Three lower bounds compared for a three-term power-law potential in three dimensions

(a) A particle in three dimensions has H = −∇² + V with V = r² − 2r − 1/r (ħ²/2m = 1). E₀ is its lowest energy with angular momentum ℓ = 1. Bound E₀ by a solvable potential, by a factorization and by Temple's inequality.
(b) As in (a), with V = r² − 4r − 1/r.

Bounds are rounded outwards (lower ones down, upper ones up), and energy variances are rounded up. Gaps, percentages and ratios of misses come from the rounded numbers as printed.

(a) Writing ψ = rYf(r), with Y a spherical harmonic, makes f a radial function in 5 dimensions, with ∇²f = f″ + 4f′/r and weight r⁴.

The isotonic potential V₀ = 9r²/16 − 711/(6400r²) has levels eₙ = (3/4)(4n + 197/40). Since
  r²(V − V₀ + 109/40) = 7r⁴/16 − 2r³ + 109r²/40 − r + 711/6400 = (7/16)(r² − 16r/7 + 1/2)² + r²/560 + 11/6400 ≥ 0
min–max gives E₀ ≥ 591/160 − 109/40 = 31/32.

For real W(r), integrating ‖f′ + Wf‖² by parts gives H = A†A + U, with A = d/dr + W and U = V + div W − W², where div W = W′ + 4W/r (it is enough to treat f that vanish near r = 0). As A†A ≥ 0, E₀ ≥ inf U, and a number lies under U if the difference can be written with no negative term. With W = kr + b + a/r, U = (1 − k²)r² − (2bk + 2)r − 2ak − b² + 5k + (−2ab + 4b − 1)/r + (3a − a²)/r², and inf U is largest near a = 0.294, b = −0.425 and k = 0.892. For W = 22r/25 − 2/5 + 7/(25r),
  div W = 22/5 − 8/(5r) + 21/(25r²) and W² = 484r²/625 − 88r/125 + 408/625 − 28/(125r) + 49/(625r²)
  U = 141r²/625 − 162r/125 + 2342/625 − 297/(125r) + 476/(625r²)
  r²(U − 529/500) = 141r⁴/625 − 162r³/125 + 6723r²/2500 − 297r/125 + 476/625 = (141/625)(r² − 135r/47 + 11/6)² + 17r²/23500 + 1/300 ≥ 0
so E₀ ≥ 529/500 = 1.058.

Let E₁ be the next level in this sector. The isotonic potential V₀ = 9r²/16 − 59/(400r²) has levels eₙ = (3/4)(4n + 49/10). Since
  r²(V − V₀ + 11/4) = 7r⁴/16 − 2r³ + 11r²/4 − r + 59/400 = (7/16)(r² − 16r/7 + 1/2)² + 3r²/112 + 61/1600 ≥ 0
min–max gives E₁ ≥ 267/40 − 11/4 = 157/40 > 15/4. If E₁ ≥ ρ, then (H − E₀)(H − ρ) ≥ 0, so a state of mean energy η < ρ and variance σ² gives Temple's bounds η − σ²/(ρ − η) ≤ E₀ ≤ η.

For f = (1 + 6r)φ with φ = e^(−2r), (H − 1)f = (6r³ − 11r² − 32r + 61 − 17/r)φ. Averaging over the normalized φ², ⟨rⁿ⁺¹⟩/⟨rⁿ⟩ = (n + 5)/4, so ⟨1/r²⟩ = 4/3, ⟨1/r⟩ = 1, ⟨r⟩ = 5/4, ⟨r²⟩ = 15/8, ⟨r³⟩ = 105/32, ⟨r⁴⟩ = 105/16, ⟨r⁵⟩ = 945/64 and ⟨r⁶⟩ = 4725/128. Then
  ‖f‖² = ⟨36r² + 12r + 1⟩ = 135/2 + 15 + 1 = 167/2
  (f, (H − 1)f) = ⟨36r⁴ − 60r³ − 203r² + 334r − 41 − 17/r⟩ = 945/4 − 1575/8 − 3045/8 + 835/2 − 41 − 17 = 73/4
  ‖(H − 1)f‖² = ⟨36r⁶ − 132r⁵ − 263r⁴ + 1436r³ − 522r² − 3530r + 4809 − 2074/r + 289/r²⟩ = 42525/32 − 31185/16 − 27615/16 + 37695/8 − 3915/4 − 8825/2 + 4809 − 2074 + 1156/3 = 9107/96
so η = 1 + (73/4)/(167/2) = 407/334 and σ² = (9107/96)/(167/2) − (73/334)² < 1.09. Thus E₀ ≥ 407/334 − 1.09/(15/4 − 407/334) > 0.787.

So 1.058 ≤ E₀ ≤ 1.219, a gap of 8.5% of the kinetic energy (1.90). Numerically (uncertified) E₀ ≈ 1.0807. On the same scale the lower bounds 0.968, 1.058 and 0.787 miss it by 5.9%, 1.2% and 15%, and the upper by 7.3%. Here the factorization comes 0.1127/0.0227 ≈ 5.0 times closer than the solvable potential.

(b) The isotonic potential V₀ = 4r²/25 − 149/(2500r²) has levels eₙ = (2/5)(4n + 124/25). Since
  r²(V − V₀ + 26/5) = 21r⁴/25 − 4r³ + 26r²/5 − r + 149/2500 = (21/25)(r² − 50r/21 + 1/4)² + 19r²/1050 + 71/10000 ≥ 0
min–max gives E₀ ≥ 248/125 − 26/5 = −402/125.

With W = kr + b + a/r, U = (1 − k²)r² − (2bk + 4)r − 2ak − b² + 5k + (−2ab + 4b − 1)/r + (3a − a²)/r², and inf U is largest near a = 0.912, b = −1.51 and k = 0.921. For W = 23r/25 − 3/2 + 89/(100r),
  div W = 23/5 − 6/r + 267/(100r²) and W² = 529r²/625 − 69r/25 + 9719/2500 − 267/(100r) + 7921/(10000r²)
  U = 96r²/625 − 31r/25 + 1781/2500 − 433/(100r) + 18779/(10000r²)
  r²(U + 573/200) = 96r⁴/625 − 31r³/25 + 17887r²/5000 − 433r/100 + 18779/10000 = (r − 5/4)²[(96/625)(r − 535/192)² + 1151/240000] + r/1000 + 557/80000 ≥ 0
so E₀ ≥ −573/200 = −2.865.

The isotonic potential V₀ = r²/4 − 149/(2500r²) has levels eₙ = (1/2)(4n + 124/25). Since
  r²(V − V₀ + 23/4) = 3r⁴/4 − 4r³ + 23r²/4 − r + 149/2500 = (3/4)(r² − 8r/3 + 1/4)² + r²/24 + 509/40000 ≥ 0
min–max gives E₁ ≥ 112/25 − 23/4 = −127/100 > −4/3.

For f = φ = r⁵ e^(−3r), (H + 9)f = (r² − 4r + 41/r − 40/r²)φ. Averaging over the normalized φ², ⟨rⁿ⁺¹⟩/⟨rⁿ⟩ = (n + 15)/6, so ⟨1/r⁴⟩ = 54/1001, ⟨1/r³⟩ = 9/91, ⟨1/r²⟩ = 18/91, ⟨1/r⟩ = 3/7, ⟨r⟩ = 5/2, ⟨r²⟩ = 20/3, ⟨r³⟩ = 170/9 and ⟨r⁴⟩ = 170/3. Then
  (f, (H + 9)f) = ⟨r² − 4r + 41/r − 40/r²⟩ = 20/3 − 10 + 123/7 − 720/91 = 1727/273
  ‖(H + 9)f‖² = ⟨r⁴ − 8r³ + 16r² + 82r − 408 + 320/r + 1681/r² − 3280/r³ + 1600/r⁴⟩ = 170/3 − 1360/9 + 320/3 + 205 − 408 + 960/7 + 30258/91 − 29520/91 + 86400/1001 = 52495/1287
so η = −9 + 1727/273 = −730/273 and σ² = 52495/1287 − (1727/273)² < 0.771. Thus E₀ ≥ −730/273 − 0.771/(−4/3 + 730/273) > −3.250.

So −2.865 ≤ E₀ ≤ −2.673, a gap of 16% of the kinetic energy (1.19). Numerically (uncertified) E₀ ≈ −2.8426. On the same scale the lower bounds −3.216, −2.865 and −3.250 miss it by 31%, 1.9% and 34%, and the upper by 14%. Here the factorization comes 0.3734/0.0224 ≈ 17 times closer than the solvable potential.